Replacing the long-range repulsion in a C₁₂H₁₂ hydrocarbon with one hexagon by a short-range lower bound

The molecule is C₁₂H₁₂, with the SMILES C=CC(=C)C1=CC=CC(=C)C1=C. Its 12 carbons, numbered in that order, have one π orbital each, and the 12 bonds are 1–2–3–4, 5–6–7–8–9–10, 11–12, 3–5, 5–11 and 9–11. The Hamiltonian is H = −Σ tᵢⱼhᵢⱼ + U Σ nᵢ↑nᵢ↓ + Σ Vᵢⱼ(nᵢ − 1)(nⱼ − 1), where hᵢⱼ = Σσ (c†ᵢσ cⱼσ + h.c.) hops along a bond. The hopping tᵢⱼ is 2.2 eV on 2–3, 3–5, 5–11, 6–7, 8–9 and 9–11, and 2.6 eV on the other bonds, with U = 11.26 eV. The geometry is idealized as flat, with bonds of 1.4 Å, regular rings, radial bonds from the rings and 120° angles in the chains; 1–2–3–5 and 2–3–5–11 are trans. The last sum has each pair of atoms once. At r Å apart, Vᵢⱼ is Ohno's form U/√(1 + (Ur/14.4)²) rounded to 0.01 eV, which at the shortest distances gives 7.59 eV at 1.40 Å, 5.25 eV at 2.425 Å and 4.68 eV at 2.80 Å.

E₀ is the lowest energy of this finite Pariser–Parr–Pople model with 12 π electrons. How much of the repulsion can a short-range model keep, while staying below it as an operator?

Bounds are rounded outwards (lower ones down, upper ones up), and the uniform repulsion W is rounded down. Errors come from the printed numbers.

Up to one-body terms the repulsion is ½Σᵢⱼ Vᵢⱼnᵢnⱼ, with Vᵢᵢ = U. Some of its rows are:
atom 1: 11.26, 7.59, 5.25, 4.68, 3.67, 3.28, 2.51, 2.20, 2.31, 1.95, 2.87, 2.77
atom 2: 7.59, 11.26, 7.59, 5.25, 5.25, 4.68, 3.28, 2.77, 2.87, 2.31, 3.67, 3.28
atom 3: 5.25, 7.59, 11.26, 7.59, 7.59, 5.25, 3.67, 3.28, 3.67, 2.87, 5.25, 4.68
atom 4: 4.68, 5.25, 7.59, 11.26, 5.25, 3.67, 2.87, 2.77, 3.28, 2.77, 4.68, 5.25
atom 5: 3.67, 5.25, 7.59, 5.25, 11.26, 7.59, 5.25, 4.68, 5.25, 3.67, 7.59, 5.25
atom 6: 3.28, 4.68, 5.25, 3.67, 7.59, 11.26, 7.59, 5.25, 4.68, 3.28, 5.25, 3.67

Put xᵢ = nᵢ − 1, so that Σxᵢ = 0; all eigenvalues below are on such neutral vectors. If V − W is positive semidefinite on them, dropping ½x·(V − W)x can only lower the energy. This is Onsager's argument, and it leaves the repulsion W and a one-body potential. The simpler model's ground state, tried in the full H, also gives an upper bound. A uniform on-site W can be as large as V's least eigenvalue, 1.612 eV, whose charge pattern is (0.06, −0.16, 0.34, −0.10, −0.50, 0.30, −0.23, 0.24, −0.38, 0.11, 0.47, −0.14). With W = 1.61 eV, the dropped term's mean in H's numerical ground state is spread over V's eigenvectors as follows.

eigenvalue v | ⟨x²⟩ along it | ½(v − 1.61)⟨x²⟩
1.612 | 0.7194 | 0.001
2.063 | 0.6662 | 0.151
2.607 | 0.6111 | 0.305
2.852 | 0.6008 | 0.373
3.820 | 0.5522 | 0.610
4.965 | 0.4564 | 0.766
6.073 | 0.2642 | 0.590
6.478 | 0.1908 | 0.464
10.213 | 0.1214 | 0.522
12.490 | 0.1295 | 0.704
19.420 | 0.0356 | 0.317

A small semidefinite program then chooses, for each of three ranges, a W that is positive semidefinite on neutral vectors and makes that mean nearly least, and V − W ⪰ 0 is checked exactly after rounding. The longest-ranged W is not shown. The table has each entry where some W isn't 0.

atom or pair | V | W on-site | W up to one bond
1 | 11.26 | 4.33 | 5.69
2 | 11.26 | 1.33 | 4.42
3 | 11.26 | 0.99 | 3.94
4 | 11.26 | 3.64 | 4.32
5 | 11.26 | 1.22 | 2.91
6 | 11.26 | 2.52 | 4.66
7 | 11.26 | 1.09 | 5.43
8 | 11.26 | 3.29 | 3.48
9 | 11.26 | 0.17 | 3.89
10 | 11.26 | 5.31 | 5.55
11 | 11.26 | 1.45 | 4.55
12 | 11.26 | 3.22 | 4.80
1–2 | 7.59 | 0 | 1.65
2–3 | 7.59 | 0 | 1.33
3–4 | 7.59 | 0 | 1.15
3–5 | 7.59 | 0 | 0.95
5–6 | 7.59 | 0 | 0.73
5–11 | 7.59 | 0 | 1.16
6–7 | 7.59 | 0 | 2.19
7–8 | 7.59 | 0 | 1.34
8–9 | 7.59 | 0 | 1.05
9–10 | 7.59 | 0 | 1.37
9–11 | 7.59 | 0 | 1.35
11–12 | 7.59 | 0 | 1.70

Each interacting model's energy is certified by Barta's inequality in Lieb's cone of spin-reflection-positive states, in about 4.4 s. The best determinant found, which breaks spin symmetry with |n↑ − n↓| up to 0.41, gives −24.481 eV, which is 1.908 eV above the last row's upper bound. Errors are measured from that bound, as shares of this correlation energy.

W | largest eigenvalue of V − W | dropped term's mean in H's state | Σ⟨nᵢ↑nᵢ↓⟩ in the simpler model | E₀ ≥ | E₀ ≤ | lower bound's error
none (Hartree) | 19.42 | 8.303 | 3.00 | −36.587 | −24.212 | 534%
uniform on-site | 17.81 | 4.803 | 2.65 | −32.037 | −25.325 | 296%
on-site | 17.11 | 3.362 | 2.45 | −30.291 | −25.702 | 205%
up to one bond | 12.68 | 1.504 | 2.32 | −28.046 | −26.200 | 87%
up to two bonds | 10.33 | 0.803 | 2.25 | −27.265 | −26.303 | 46%
all of V | 0.00 | 0.000 | 2.17 | −26.390 | −26.389 | –

Cutting V off in the fluctuations x, while keeping the one-body potential, isn't safe. Taking U alone or U and the bonds' Vᵢⱼ as W leaves least eigenvalues of −9.65 and −11.38 eV in V − W, and gives energies of about −15.263 and −34.578 eV, the first of which is above E₀.